Temple and Schur bounds for Cu₄ as a butterfly

All 4 sites are Cu²⁺ (s = 1/2). H = Σ J Sᵢ·Sⱼ over 5 bonds (model values, cm⁻¹):
J = 40 on 2–4
J = 30 on 1–3, 1–4, 2–3
J = 10 on 1–2
Bound E(S), the lowest energy of total spin S, and find the ground state's spin.

Bounds are rounded outwards (lower ones down, upper ones up), and the terms of Schur's sum are rounded up. Errors and differences come from the printed numbers.

With S(…) summing spins, H is H₀ = 10 S₁·S₂ + 30 S(1,2)·S(3,4) plus V = 10 S₂·S₄. If S(1,2) and S(3,4) have spins a and b, H₀ has Kambe's levels ε = −10 a(a+1) − 15 b(b+1) + 15 S(S+1) − 7.5. Also 10 S₂·S₄ ≥ −10×(1/2)×(1/2 + 1) = −7.5.

By Weyl, a sector's nth level is at least its nth ε − 7.5; ρ is this bound for n = 2. Its first Kambe state has ⟨H⟩ = η ≥ E, where each bond of V adds J × projection factors × the dot product of the groups it joins. V's squared elements w to other states follow from 6j symbols, and only nonzero ones are listed. Temple gives E ≥ η − Σw/(ρ − η) if η < ρ. The Schur complement gives E ≥ L if L < ρ and Σ w/(ε − 7.5 − L) ≤ η − L.

S = 1, 3 multiplets: (a, b) = (1, 1) at ε = −27.5, (0, 1) at −7.5, (1, 0) at 2.5.
  η = −27.5 + 10×(1/2)×(1/2)×(−1) = −30, and ρ = −15.
  To (0, 1) at −7.5: w = 10²×1/8 = 12.5
  To (1, 0) at 2.5: w = 10²×1/8 = 12.5
  Temple: E ≥ −30 − 25/15 ≥ −31.667.
  Schur: L = −31.246 works, as 12.5/16.246 + 12.5/26.246 ≤ 0.7695 + 0.4763 = 1.2458 ≤ 1.246.

S = 0, 2 multiplets: (a, b) = (1, 1) at ε = −57.5, (0, 0) at −7.5.
  η = −57.5 + 10×(1/2)×(1/2)×(−2) = −62.5, and ρ = −15.
  To (0, 0) at −7.5: w = 10²×3/16 = 18.75
  Temple: E ≥ −62.5 − 18.75/47.5 ≥ −62.895.
  Schur: L = −62.892 works, as 18.75/47.892 ≤ 0.3916 ≤ 0.392.

Diagonalization certifies −30.9927 ≤ E(1) ≤ −30.9926. Errors from that upper end, relative to η − E ≈ −30 + 30.9926 = 0.9926, with Schur and Ritz keeping the lowest Kambe states exactly:
  Weyl: ≥ −35 (404%)
  Temple: ≥ −31.667 (68%)
  1 state: ≥ −31.246 (26%), ≤ −30 (100%)
  2 states: ≥ −31.121 (13%), ≤ −30.542 (45%)
With the true second level, about −7.32, in place of ρ, Temple's formula would give −30 − 25/22.68 ≈ −31.102, an error of 11%.

For other spins Weyl gives E(2) ≥ 25 from (1, 1). So S = 0 is lowest, by between −30.9927 + 62.5 = 31.5073 and −30.9926 + 62.892 = 31.8994 cm⁻¹.